Proving Temple's hypothesis for ¹Σg⁺, ³Σu⁺ and ¹Σu⁺ in two electrons on three charges 5/4 (line, R = 2.5 bohr)

Two electrons move in the continuum around fixed point charges: X(1), X(2) and X(3) lie on a line in that order, with spacing R, where R = 2.5. In atomic units Ĥ = h₁ + h₂ + 1/r₁₂, with h = −∇²/2 − (5/4)/r_X(1) − (5/4)/r_X(2) − (5/4)/r_X(3). Energies omit the Coulomb energy among the centres, 2·(25/16)/2.5 + (25/16)/5 = 1.5625. The point group is D∞h, of whose rotations about the z axis only multiples of 45° are used to sort the states. In each of the sectors ¹Σg⁺ (totally symmetric), ³Σu⁺ (transforming like z) and ¹Σu⁺, the levels are E₀ ≤ E₁ ≤ …, with each multiplet counted once. How much repulsion must a bound on E₁ keep for Temple's inequality to bound E₀?

Bounds are rounded outwards (lower ones and ρ down, upper ones up). Gaps and widths come from the printed numbers, and the gaps are rounded up.

For a normalized ψ of K symmetrized correlated Gaussians, λ = ⟨Ĥ⟩ is an upper bound and r = (Ĥ − λ)ψ is the residual. If λ < ρ ≤ E₁, then (Ĥ − E₀)(Ĥ − ρ) ≥ 0, which gives Temple's E₀ ≥ λ − ‖r‖²/(ρ − λ). Even with half its kinetic energy, h is certified to stay above −2.8. So with T the electrons' kinetic energy and any s > 0, Ĥ + c ≥ (T + s)/2 for c = 5.6 + s/2. Dividing the product by Ĥ + c discounts the residual's short wavelengths, and gives the weighted bound E₀ ≥ λ − μ(ρ + c)/(ρ − λ) for a certified μ ≥ 2⟨r|(T + s)⁻¹|r⟩. Both norms are rounded up far enough to cover the rounding of λ.

The states of h below −0.321 are counted by the eigenvalues above 1 of its Birman–Schwinger kernel. Expanding that in 1518 Sturmians, with a bound on the rest, shows that eigenvalue number 32 is at most 0.985, so there are only 31: 6×σg + 5×σu + 4×πu + 2×πg + 2×δg + δu + φu. Gaussian orbitals |i⟩ approximate those, and 2×πu + 3×σg + πg + 2×σu + δg more, marked °, allow for correlation. Bounds on their residuals prove h ≥ Σ eᵢ|i⟩⟨i| − 0.321(1 − P), where P projects on all 44. These are the main ones used below, with their radius about the centre of charge, their mean inverse distance from each kind of centre (which shows where they sit) and their e:

orbital | √⟨r²⟩ | ⟨1/r_X(1)⟩ | ⟨1/r_X(2)⟩ | e
1σg | 1.59 | 0.48 | 1.11 | −1.8265
1σu | 2.61 | 0.75 | 0.44 | −1.5379
2σg | 2.60 | 0.71 | 0.68 | −1.3550
3σg | 3.6 | 0.30 | 0.40 | −0.7625
2σu | 4.0 | 0.36 | 0.39 | −0.6782
3σu | 4.2 | 0.36 | 0.30 | −0.5917
4σg | 5.2 | 0.28 | 0.30 | −0.5740
4σu | 7.3 | 0.19 | 0.21 | −0.3846
6σu° | 4.9 | 0.36 | 0.50 | −0.1583

Without repulsion a configuration has its bare energy, the sum of its e. A state with an electron outside P is only known to lie above −1.8265 − 0.321 = −2.1475, a ceiling on every bound from these orbitals. Bazley's projection restores part of the repulsion: by Cauchy–Schwarz, 1/r₁₂ is at least the operator that is (Q r₁₂ Q)⁻¹ on a set Q of configurations and 0 elsewhere, so that replacement lowers every level. A bound is set either by an eigenvalue of the matrix inside Q or by something left outside. Q starts from the lowest two configurations. Each later step adds the lowest one outside if that holds the bound down, and otherwise the one that gains most at that step. The first few give a certificate: with their bare energies D on a diagonal and a rounded matrix M ≥ Q r₁₂ Q, completing squares in D + M⁻¹ − x leaves as many negative ones as there are eigenvalues below x. That is done with the exact M⁻¹ and shown rounded, without terms under 0.0005, and rounding M and x can leave it a little below the table's row for the same configurations. The conclusions use each table's last row, and not these short certificates. Each table also shows how far below λ the two bounds on E₀ fall with that ρ, rounded up.

¹Σg⁺ has 9·10/2 (σg⊗σg) + 7·8/2 (σu⊗σu) + 6·7/2 (πu⊗πu) + 3·4/2 (πg⊗πg) + 3·4/2 (δg⊗δg) + 1·2/2 (δu⊗δu) + 1·2/2 (φu⊗φu) = 108 configurations. With K = 256 (80 s), λ = −3.12296504, ‖r‖² = 0.0126, s = 1, c = 6.1 and μ = 8.90×10⁻⁷.

added to Q | its bare energy | ρ set by | ρ | ρ − λ | Temple gap | weighted gap
nothing |  | 1σg 2σg | −3.182 | −0.05903496 | no bound | no bound
(1σg)² | −1.8265 − 1.8265 = −3.6530 | Q's matrix | −3.157 | −0.03403496 | no bound | no bound
1σg 2σg | −1.8265 − 1.3550 = −3.1815 | (1σu)² | −3.076 | 0.04696504 | 0.269 | 0.00005731
(1σu)² | −1.5379 − 1.5379 = −3.0758 | Q's matrix | −2.805 | 0.31796504 | 0.0397 | 0.00000923
(2σg)² | −1.3550 − 1.3550 = −2.7100 | Q's matrix | −2.796 | 0.32696504 | 0.0386 | 0.00000900
1σu 2σu | −1.5379 − 0.6782 = −2.2161 | Q's matrix | −2.791 | 0.33196504 | 0.0380 | 0.00000888
1σg 3σg | −1.8265 − 0.7625 = −2.5890 | Q's matrix | −2.789 | 0.33396504 | 0.0378 | 0.00000883
all 108 |  | Q's matrix | −2.766 | 0.35696504 | 0.0353 | 0.00000832

In this order it takes two configurations to lift ρ above λ. For the first three, with x = −2.808:

rows of M | rows of M⁻¹, to four decimals | diagonal of D + M⁻¹ − x
2.02  −0.66  0.50 | 0.5451  0.1188  −0.0453 | −0.2999
−0.66  2.62  −1.07 | 0.1188  0.4677  0.1374 | 0.0942
0.50  −1.07  3.21 | −0.0453  0.1374  0.3644 | 0.0966

The quadratic form is about −0.300(v₁ − 0.396v₂ + 0.151v₃)² + 0.141(v₂ + 0.845v₃)² + 0.0024v₃². Outside Q nothing is below (2σg)² at −2.7100, so E₁ ≥ −2.808, against the table's −2.805.

³Σu⁺ has 9·7 (σg⊗σu) + 6·3 (πu⊗πg) + 3·1 (δg⊗δu) = 84 configurations. With K = 256 (80 s), λ = −3.04144811, ‖r‖² = 0.0112, s = 1, c = 6.1 and μ = 4.64×10⁻⁷.

added to Q | its bare energy | ρ set by | ρ | ρ − λ | Temple gap | weighted gap
nothing |  | 1σu 2σg | −2.893 | 0.14844811 | 0.0755 | 0.00001003
1σg 1σu | −1.8265 − 1.5379 = −3.3644 | 1σu 2σg | −2.893 | 0.14844811 | 0.0755 | 0.00001003
1σu 2σg | −1.5379 − 1.3550 = −2.8929 | Q's matrix | −2.637 | 0.40444811 | 0.0277 | 0.00000398
2σg 2σu | −1.3550 − 0.6782 = −2.0332 | Q's matrix | −2.625 | 0.41644811 | 0.0269 | 0.00000388
2σg 6σu° | −1.3550 − 0.1583 = −1.5133 | Q's matrix | −2.623 | 0.41844811 | 0.0268 | 0.00000386
2σg 4σu | −1.3550 − 0.3846 = −1.7396 | Q's matrix | −2.620 | 0.42144811 | 0.0266 | 0.00000384
2σg 3σu | −1.3550 − 0.5917 = −1.9467 | Q's matrix | −2.619 | 0.42244811 | 0.0266 | 0.00000383
all 84 |  | Q's matrix | −2.613 | 0.42844811 | 0.0262 | 0.00000378

Dropping the repulsion already gives ρ > λ. For the first three, with x = −2.627:

rows of M | rows of M⁻¹, to four decimals | diagonal of D + M⁻¹ − x
3.32  −0.98  −0.20 | 0.3264  0.0792  0.0308 | −0.4110
−0.98  4.40  −0.93 | 0.0792  0.2569  0.0565 | −0.0090
−0.20  −0.93  4.51 | 0.0308  0.0565  0.2347 | 0.8285

The quadratic form is about 0.829(v₃ + 0.037v₁ + 0.068v₂)² − 0.412(v₁ − 0.187v₂)² + 0.0015v₂². Outside Q nothing is below 1σg 2σu at −2.5047, so E₁ ≥ −2.627, against the table's −2.625.

¹Σu⁺ has 9·7 (σg⊗σu) + 6·3 (πu⊗πg) + 3·1 (δg⊗δu) = 84 configurations. With K = 256 (66 s), λ = −2.89061252, ‖r‖² = 0.0130, s = 1, c = 6.1 and μ = 9.08×10⁻⁷.

added to Q | its bare energy | ρ set by | ρ | ρ − λ | Temple gap | weighted gap
nothing |  | 1σu 2σg | −2.893 | −0.00238748 | no bound | no bound
1σg 1σu | −1.8265 − 1.5379 = −3.3644 | 1σu 2σg | −2.893 | −0.00238748 | no bound | no bound
1σu 2σg | −1.5379 − 1.3550 = −2.8929 | 1σg 2σu | −2.505 | 0.38561252 | 0.0338 | 0.00000847
1σg 2σu | −1.8265 − 0.6782 = −2.5047 | 1σg 3σu | −2.419 | 0.47161252 | 0.0276 | 0.00000709
1σg 3σu | −1.8265 − 0.5917 = −2.4182 | Q's matrix | −2.346 | 0.54461252 | 0.0239 | 0.00000626
2σg 3σu | −1.3550 − 0.5917 = −1.9467 | Q's matrix | −2.339 | 0.55161252 | 0.0236 | 0.00000620
1σu 4σg | −1.5379 − 0.5740 = −2.1119 | Q's matrix | −2.334 | 0.55661252 | 0.0234 | 0.00000615
all 84 |  | Q's matrix | −2.296 | 0.59461252 | 0.0219 | 0.00000581

In this order it takes two configurations to lift ρ above λ. For the first three, with x = −2.352:

rows of M | rows of M⁻¹, to four decimals | diagonal of D + M⁻¹ − x
2.33  −0.53  −0.61 | 0.4702  0.1088  0.0621 | −0.5422
−0.53  2.04  0.44 | 0.1088  0.5277  −0.0431 | −0.0132
−0.61  0.44  3.85 | 0.0621  −0.0431  0.2745 | 0.1218

The quadratic form is about −0.542(v₁ − 0.201v₂ − 0.114v₃)² + 0.129(v₃ − 0.238v₂)² + 0.0014v₂². Outside Q nothing is below 1σg 3σu at −2.4182, so E₁ ≥ −2.4182.

Below, E₀ is enclosed by λ and the smallest gap. Separate Ritz calculations bound E₁ from above. The width of E₀'s enclosure is given relative to the ionization energy (the ion's ground energy, from a separate trial function, less this level's upper bound: −1.826 + 3.122 = 1.296 for ¹Σg⁺, −1.826 + 3.041 = 1.215 for ³Σu⁺, −1.826 + 2.890 = 1.064 for ¹Σu⁺).

sector | leading configurations of E₀ → E₁ (uncertified) | E₀ | width | E₁ | E₁ − E₀
¹Σg⁺ | (1σg)² (76%) → (1σu)² (48%) | [−3.12297336, −3.12296504] | 0.00064% | [−2.766, −2.749] | [0.356, 0.374]
³Σu⁺ | 1σg 1σu (95%) → 1σu 2σg (94%) | [−3.04145189, −3.04144811] | 0.00031% | [−2.613, −2.608] | [0.428, 0.434]
¹Σu⁺ | 1σg 1σu (91%) → 1σu 2σg (73%) | [−2.89061833, −2.89061252] | 0.00055% | [−2.296, −2.261] | [0.594, 0.630]

The lowest triplet is ³Σu⁺, as the same methods give ³Σg⁺ ≥ −2.8151, ³Πu ≥ −2.4260, ³Πg ≥ −2.2691 and at least −2.1628 in every other sector.